Moment bounds for a dimer of edge-sharing t₂g ions with five electrons

The cluster has six orbitals and five electrons, with model parameters in eV:
- ion A: orbitals xz, yz and xy at ε = 0; U = 1.5, J = 0.3
- ion B: orbitals xz, yz and xy at ε = −0.5; U = 1.5, J = 0.3
Each atom has Σ εᵢnᵢ + U Σ nᵢ↑nᵢ↓, plus Kanamori's (U − 5J/2)nᵢnⱼ − 2J Sᵢ·Sⱼ + J(c†ᵢ↑c†ᵢ↓cⱼ↓cⱼ↑ + h.c.) for each pair of its orbitals. The hopping −t Σσ (c†ᵢσ cⱼσ + h.c.) has t = 0.4 for A(xy)–B(xy); t = −0.2 for A(xz)–B(yz) and A(yz)–B(xz).

E(S) is this finite model's lowest energy with total spin S, measured from 0.9 eV, the rounded minimum without hopping. Do high-degree operators on single atoms or bilinears between atoms give the better lower bound?

Bounds are rounded outwards (lower ones down, upper ones up). Gaps and percentages come from the printed numbers.

Writing n(s) for n electrons with spin s, the interacting atoms have these lowest energies at and near their fillings:
- A: 1(1/2) at 0; 2(0) at 1.2; 2(1) at 0.6; 3(1/2) at 2.7; 3(3/2) at 1.8
- B: 2(0) at 0.2; 2(1) at −0.4; 3(1/2) at 1.2; 3(3/2) at 0.3; 4(0) at 3.7; 4(1) at 3.1

Without hopping, a lowest state has 2(1) on A and 3(3/2) on B, at 0.6 + 0.3. With it, numerical eigenvectors give E(1/2) ≤ −0.3228, E(3/2) ≤ −0.2498 and E(5/2) ≤ −0.2216. For certified lower bounds we minimize ⟨H⟩ over symmetric moments that make ⟨X†Y⟩ positive semidefinite for X and Y in one list for the whole cluster, in a state annihilated by Σnᵢ − 5, by the total Sᶻ − S and S⁺, and by operators that lead to an impossible sector. The list always has 1, c, c† and the bilinears within each atom.

One route adds the bilinears between atoms, which gives the D, Q and G conditions. The other makes each interacting atom's density matrix positive, and adds the spin-½ parts of its cubic operators c†cc and quintic ones c†c†ccc, with adjoints, in which just one orbital, a hopping one, appears an odd number of times. For example, with A's orbitals numbered in order, the commutator of c₁↑ with that atom's energy is 1.5n₁↓c₁↑ + 0.6n₂↑c₁↑ + 0.9n₂↓c₁↑ − 0.3S⁻₂c₁↓ + 0.3c†₁↓c₂↓c₂↑ + 0.6n₃↑c₁↑ + 0.9n₃↓c₁↑ − 0.3S⁻₃c₁↓ + 0.3c†₁↓c₃↓c₃↑. Spin dressing adds Sᶻc↑ + S⁻c↓, with an ion's spin and another atom's hopping electron.

constraints | moments for each S | seconds | E(1/2) ≥ | E(3/2) ≥ | E(5/2) ≥ | gap/|E(1/2)|
atomic density matrices | 176, 176, 176 | 0.4 | −1.245 | −0.781 | −0.2218 | 286%
those + cubic | 368, 368, 368 | 0.9 | −0.524 | −0.441 | −0.2218 | 62%
those + cubic + quintic | 2368, 2368, 2368 | 84 | −0.491 | −0.397 | −0.2218 | 52%
DQG | 156, 156, 156 | 0.4 | −0.4144 | −0.2937 | −0.2217 | 28%
DQG + atomic density matrices | 232, 232, 232 | 0.6 | −0.4105 | −0.2883 | −0.2217 | 27%
both routes | 2380, 2380, 2380 | 96 | −0.3575 | −0.2607 | −0.2217 | 11%
both + spin dressing | 2592, 2592, 2592 | 201 | −0.3495 | −0.2598 | −0.2217 | 8.3%

For the doublet, which hopping takes down to −0.323 eV, the atomic route leaves 1.8 times the gap that DQG does. The trial states put the quartet 73 meV above the doublet, and the table proves at least 63 meV. These are some uncertified optimal moments for S = 1/2, each rounded on its own, where a hop is Σσ (c†c + h.c.).

mean of | first row | with cubic | DQG | last row | trial state, symmetrized
electrons in A(xz) | 0.559 | 0.745 | 0.646 | 0.580 | 0.536
electrons in A(xy) | 1.000 | 0.722 | 0.915 | 0.961 | 1.011
electrons in B(xz) | 0.941 | 0.939 | 0.917 | 0.951 | 0.966
electrons in B(xy) | 1.000 | 0.910 | 0.958 | 0.978 | 0.986
spin squared on A | 2.204 | 2.172 | 2.062 | 1.909 | 1.845
spin squared on B | 3.511 | 3.012 | 3.006 | 3.196 | 3.327
hop A(xz)–B(yz) | −1.357 | −0.954 | −0.666 | −0.622 | −0.535
hop A(xy)–B(xy) | 1.928 | 1.234 | 1.163 | 1.129 | 1.093
spin product of A and B | −2.482 | −2.217 | −2.159 | −2.177 | −2.211

Scaling every hopping changes the comparison as follows, leaving out S = 5/2 (within 1 meV throughout).

S | factor | E(S) ≤ | with cubic | gap | DQG | gap
1/2 | 0.25 | −0.0198 | −0.0413 | 109% | −0.0352 | 78%
1/2 | 0.5 | −0.0797 | −0.1547 | 94% | −0.1196 | 50%
1/2 | 2 | −1.2410 | −1.557 | 25% | −1.344 | 8.3%
1/2 | 4 | −3.7271 | −3.990 | 7.1% | −3.7780 | 1.4%
3/2 | 0.25 | −0.0171 | −0.0373 | 118% | −0.0258 | 51%
3/2 | 0.5 | −0.0672 | −0.1380 | 105% | −0.0869 | 29%
3/2 | 2 | −0.9399 | −1.204 | 28% | −0.9590 | 2.0%
3/2 | 4 | −2.7622 | −2.940 | 6.4% | −2.7668 | 0.17%